An exciton in a dielectric quantum well

Both carriers lie in the midplane of a slab of width L = 1, with 3/2 times its surroundings' permittivity, so v = 1/r + 2Σ 0.2ⁿ/√(r² + n²) over n ≥ 1. In excitonic units the relative motion in the continuum plane has H = −½∇² + V, with V = −v. Enclose E, the lowest level with angular momentum m = 2.

Bounds are rounded outwards (lower ones down, upper ones up), and coefficients so as to lower each tangent and raise the parabola. Gaps and percentages come from the printed numbers.

On radial functions, with measure r dr, H = −½(d²/dr² + (1/r)d/dr) + 2/r² + V. Near 0, v ≈ 1/r + 0.4463, and far out v ≈ 1.5/r − 0.46875/r³. Since V ≥ −1.5/r, the Coulomb level with no nodes, n = 5/2, gives E ≥ −1.5²/(2·2.5²) = −9/50. V is convex in 1/r, so it lies above its tangent at r = 4.3, −0.009 − 1.44/r. Hence E ≥ −0.009 − 1.44²/(2·2.5²) ≥ −0.1749. V is concave in r², so it lies below the parabola −0.3701 + 0.003394r² that touches at r = 6. Its frequency is ω = √0.006788, so E ≤ −0.3701 + 3ω ≤ −0.1229.

The positive function ψ = r² (r + 0.54)^(0.1026) exp(−0.59r) has
  Hψ/ψ = V − 0.17405 + 1/r + 0.535534/(r + 0.54) + 0.04603662/(r + 0.54)².
Interval arithmetic shows that this exceeds −0.175 everywhere, so by Barta's theorem E does too.
Some values, each from the unrounded v:
r | r·v | V | tangent | parabola | Hψ/ψ
0.2 | 1.09 | −5.44 | −7.21 | −0.370 | 0.195
0.5 | 1.20 | −2.40 | −2.89 | −0.369 | −0.0193
1 | 1.32 | −1.32 | −1.45 | −0.367 | −0.131
3 | 1.46 | −0.487 | −0.489 | −0.340 | −0.172
4 | 1.48 | −0.369 | −0.369 | −0.316 | −0.173
5 | 1.48 | −0.297 | −0.297 | −0.285 | −0.173
8 | 1.49 | −0.187 | −0.189 | −0.153 | −0.172
10 | 1.50 | −0.150 | −0.153 | −0.0307 | −0.172
30 | 1.50 | −0.0500 | −0.0570 | 2.68 | −0.173

Temple's E ≥ ⟨H⟩ − variance/(ρ − ⟨H⟩) needs a floor ρ under all but one level of m = 2. The tangent at r = 8.2, with n = 7/2, gives −0.0016 − 1.481²/(2·3.5²) ≥ −0.0912. That is used as ρ. The trial φ = r² (1 + 0.3r)exp(−0.7r) has Hφ = r² (0.19 − 0.0735r)exp(−0.7r) + (V + 1/r)φ, so ⟨H⟩ ≈ 0.16591 − 0.33773 = −0.17182, the first term being kinetic, with variance 5.49e-5. Subtracting 5.49e-5/0.0806 gives E ≥ −0.1726.

Lehmann's and Ritz's bounds from r² (1 + (α − 0.4)r)exp(−αr), with a geometric sequence of α chosen afresh in each row. The moments (uncertified) are Ritz's, and the variance is that of the mixture with the highest Temple bound. Gaps are relative to the binding at the best upper bound.
functions | first α | ratio | ⟨r⟩ | ⟨v⟩ | variance | lower | upper | gap/binding | seconds, given the α
1 | 0.7 | – | 5.12 | 0.338 | 5.5e-5 | −0.17251 | −0.17182 | 0.0040 | 0.004
2 | 0.63 | 1.5 | 5.27 | 0.332 | 9.6e-7 | −0.172045 | −0.172032 | 7.6e-5 | 0.006
3 | 0.63 | 1.3 | 5.26 | 0.333 | 3.3e-7 | −0.1720375 | −0.1720349 | 1.5e-5 | 0.007
5 | 0.6 | 1.3 | 5.26 | 0.333 | 9.5e-8 | −0.17203552 | −0.17203507 | 2.6e-6 | 0.009
8 | 0.4 | 1.3 | 5.26 | 0.333 | 6.1e-10 | −0.1720352382 | −0.1720352314 | 4.0e-8 | 0.01

So −0.1720352382 ≤ E ≤ −0.1720352314. Half of the variance comes from r < 2.2 with one function, and from r < 18 with 8. Relative to the binding energy, the earlier lower bounds fall short of the best upper one by 4.6% (Coulomb), 1.7% (tangent) and 1.7% (Barta).

Some low levels:
m, level | tangent | parabola | lower | upper
0, 1 | −2.436 | −0.833 | −2.39910 | −2.39909
1, 1 | −0.4388 | −0.263 | −0.41752 | −0.41751
0, 2 | −0.4388 | −0.1229 | −0.38769 | −0.38768
2, 1 | −0.1749 | −0.1229 | −0.17204 | −0.17203
1, 2 | −0.1749 | −0.0698 | −0.16282 | −0.16281
0, 3 | −0.1749 | −0.0447 | −0.15468 | −0.15467
So 2p lies at least 0.0298 below 2s, with which 1/r makes it degenerate. The first two s levels' upper bounds give binding energies in the ratio 6.2, against 9 for 1/r.